The total spin of the ground state of a Heisenberg magnet on a graph of nine sites and twelve bonds

Site i has spin sᵢ and spin vector Sᵢ (ħ = 1). How large can the total spin of a ground state be, and how much does a larger spin cost?
  (a) H = S₁·S₂ + S₂·S₃ + S₂·S₄ + S₂·S₅ + S₂·S₆ + S₃·S₆ + S₄·S₅ + S₅·S₆ + S₅·S₇ + S₅·S₈ + S₆·S₈ + S₆·S₉, with all spins 1/2
  (b) H = 3S₁·S₂ + S₂·S₃ + S₂·S₄ + 3S₂·S₅ + 3S₂·S₆ + S₃·S₆ + S₄·S₅ + 3S₅·S₆ + 3S₅·S₇ + S₅·S₈ + S₆·S₈ + 3S₆·S₉, with all spins 1/2

Bounds are rounded outwards (lower ones down, upper ones up). Percentages come from the rounded numbers as printed.

(a) First take the state with
  S₁ + S₄ (spin 1) and S₂ coupled to spin 1/2 up, with scalar product −1 and ⟨S₁ᶻ⟩ = ⟨S₄ᶻ⟩ = 1/3, ⟨S₂ᶻ⟩ = −1/6
  S₃ + S₉ (spin 1) and S₆ coupled to spin 1/2 up, with scalar product −1 and ⟨S₃ᶻ⟩ = ⟨S₉ᶻ⟩ = 1/3, ⟨S₆ᶻ⟩ = −1/6
  S₇ + S₈ (spin 1) and S₅ coupled to spin 1/2 up, with scalar product −1 and ⟨S₅ᶻ⟩ = −1/6, ⟨S₇ᶻ⟩ = ⟨S₈ᶻ⟩ = 1/3
In a group of sites at its largest spin p, Sᵢ acts as sᵢ/p times the group's spin, and an inner bond gives sᵢsⱼ. The moments follow from a rule: if spins p and q are coupled to total spin S with Sᶻ = S, the first has the mean z component [S(S+1) + p(p+1) − q(q+1)]/(2S + 2). A bond between separate factors of the state gives ⟨Sᵢᶻ⟩⟨Sⱼᶻ⟩. This gives ⟨H⟩ = −1/2 + (−1/6)·(1/3) − 1/2 + (−1/6)·(−1/6) + (−1/6)·(−1/6) − 1/2 + (1/3)·(−1/6) + (−1/6)·(−1/6) − 1/2 − 1/2 + (−1/6)·(1/3) − 1/2 = −37/12 ≤ −3.0833.

Over all pairs of a group with total spin S, Σ Sᵢ·Sⱼ = [S(S+1) − Σ sᵢ(sᵢ+1)]/2. Two groups of sites whose spins add up to p and q have, at total spin S, a scalar product of at least [S(S+1) − p(p+1) − q(q+1)]/2. When a block's field μ equals one of its allowed values of S, S(S+1)/2 − μS is least there. A multiplet of spin 5/2 or more has a member with Σᵢ Sᵢᶻ ≥ 5/2. On it, write H as the sum of the left sides in
  (1/2)[S₂·(S₁ + S₃) − (3/2)(S₁ + S₂ + S₃)ᶻ] ≥ (1/2)[(15/4 − 3/4 − 2)/2 − 9/4] = −7/8
  (1/2)[S₂·(S₁ + S₄) − (3/2)(S₁ + S₂ + S₄)ᶻ] ≥ −7/8
  (1/2)[S₅·(S₄ + S₇) − (3/2)(S₄ + S₅ + S₇)ᶻ] ≥ −7/8
  (1/2)[S₅·(S₇ + S₈) − (3/2)(S₅ + S₇ + S₈)ᶻ] ≥ −7/8
  (1/2)[S₆·(S₃ + S₉) − (3/2)(S₃ + S₆ + S₉)ᶻ] ≥ −7/8
  (1/2)[S₆·(S₈ + S₉) − (3/2)(S₆ + S₈ + S₉)ᶻ] ≥ −7/8
  (1/2)[S₂·S₃ + S₂·S₆ + S₃·S₆] ≥ (1/2)(3/4 − 3·(3/4))/2 = −3/8
  (1/2)[S₂·S₄ + S₂·S₅ + S₄·S₅] ≥ −3/8
  (1/2)[S₂·S₅ + S₂·S₆ + S₅·S₆] ≥ −3/8
  (1/2)[S₅·S₆ + S₅·S₈ + S₆·S₈] ≥ −3/8
  (3/2)Σᵢ Sᵢᶻ ≥ 15/4
The shared terms add up: 1/2 + 1/2 = 1 for S₁·S₂, S₂·S₃, S₂·S₄, S₄·S₅, S₅·S₇, S₅·S₈, S₃·S₆, S₆·S₉, S₆·S₈, S₂·S₆, S₂·S₅, S₅·S₆; −(1/2)·(3/2) − (1/2)·(3/2) + 3/2 = 0 for S₂ᶻ, S₁ᶻ, S₃ᶻ, S₄ᶻ, S₅ᶻ, S₇ᶻ, S₈ᶻ, S₆ᶻ, S₉ᶻ. So its energy is at least −3.

Every ground state therefore has spin at most 3/2, and reaching spin 5/2 costs at least −3 + 37/12 = 1/12 ≥ 0.0833. Numerically (uncertified) the two energies are −3.382 and −2.262, so that is 7.4% of the true cost.

(b) First take 3a + b − c + d, where a = (1,2)(3,4)(5,7)(6,9), b = (1,2)(3,4)(5,6)(7,9), c = (1,7)(2,5)(3,4)(6,9), d = (1,3)(2,6)(4,9)(5,7) are products of singlets (↑↓ − ↓↑)/√2, with the free spin up. Between two of them, Sᵢ·Sⱼ is −3/4 or 3/4 times the overlap if their bonds link i to j in an odd or even number of steps, and otherwise 0. So
  ⟨a|H|a⟩ = (3/4)(−3 − 3 − 3) = −27/4
  ⟨a|b⟩ = 1/2, ⟨a|H|b⟩ = (3/8)(−3 − 3 − 3 − 3) = −9/2
  ⟨a|c⟩ = −1/2, ⟨a|H|c⟩ = (−3/8)(−3 − 3 − 3 − 3) = 9/2
  ⟨a|d⟩ = 1/4, ⟨a|H|d⟩ = (3/16)(−3 + 1 − 1 − 3 − 1 − 3 − 3) = −39/16
  ⟨b|H|b⟩ = (3/4)(−3 − 3) = −9/2
  ⟨b|c⟩ = −1/4, ⟨b|H|c⟩ = (−3/16)(−3 − 3 + 3 − 3 − 3 − 3) = 9/4
  ⟨b|d⟩ = 1/8, ⟨b|H|d⟩ = (3/32)(−3 + 1 − 1 + 3 − 3 − 1 − 1 − 3 − 3 − 3) = −21/16
  ⟨c|H|c⟩ = (3/4)(−3 − 3) = −9/2
  ⟨c|d⟩ = −1/8, ⟨c|H|d⟩ = (−3/32)(−3 + 1 − 1 − 3 − 3 − 1 + 1 + 3 − 3 − 3) = 9/8
  ⟨d|H|d⟩ = (3/4)(−3 − 3) = −9/2
and ⟨H⟩ = [9·(−27/4) + 6·(−9/2) − 6·(9/2) + 6·(−39/16) − 9/2 − 2·(9/4) + 2·(−21/16) − 9/2 − 2·(9/8) − 9/2]/[9 + 6·(1/2) − 6·(−1/2) + 6·(1/4) + 1 − 2·(−1/4) + 2·(1/8) + 1 − 2·(−1/8) + 1] = −609/82 ≤ −7.4268.

A multiplet of spin 5/2 or more has a member with Σᵢ Sᵢᶻ ≥ 5/2. On it, write H as the sum of the left sides in
  2[S₁·S₂ − (S₁ + S₂)ᶻ] ≥ 2[(2 − 2·(3/4))/2 − 1] = −3/2
  2[S₅·S₇ − (S₅ + S₇)ᶻ] ≥ −3/2
  2[S₆·S₉ − (S₆ + S₉)ᶻ] ≥ −3/2
  S₂·(S₁ + S₃ + S₄) − 2(S₁ + S₂ + S₃ + S₄)ᶻ ≥ (6 − 3/4 − 15/4)/2 − 4 = −13/4
  S₅·(S₄ + S₇ + S₈) − 2(S₄ + S₅ + S₇ + S₈)ᶻ ≥ −13/4
  S₆·(S₃ + S₈ + S₉) − 2(S₃ + S₆ + S₈ + S₉)ᶻ ≥ −13/4
  3[S₂·S₅ + S₂·S₆ + S₅·S₆] ≥ 3(3/4 − 3·(3/4))/2 = −9/4
  4Σᵢ Sᵢᶻ ≥ 10
Here 2 + 1 = 3 for S₁·S₂, S₅·S₇, S₆·S₉; −2 − 1·2 + 4 = 0 for S₁ᶻ, S₂ᶻ, S₅ᶻ, S₇ᶻ, S₆ᶻ, S₉ᶻ; −1·2 − 1·2 + 4 = 0 for S₃ᶻ, S₄ᶻ, S₈ᶻ. So its energy is at least −13/2 = −6.5.

Every ground state therefore has spin at most 3/2, and reaching spin 5/2 costs at least −13/2 + 609/82 = 38/41 ≥ 0.9268. Numerically the two energies are −7.798 and −5.396, so that is 39% of the true cost.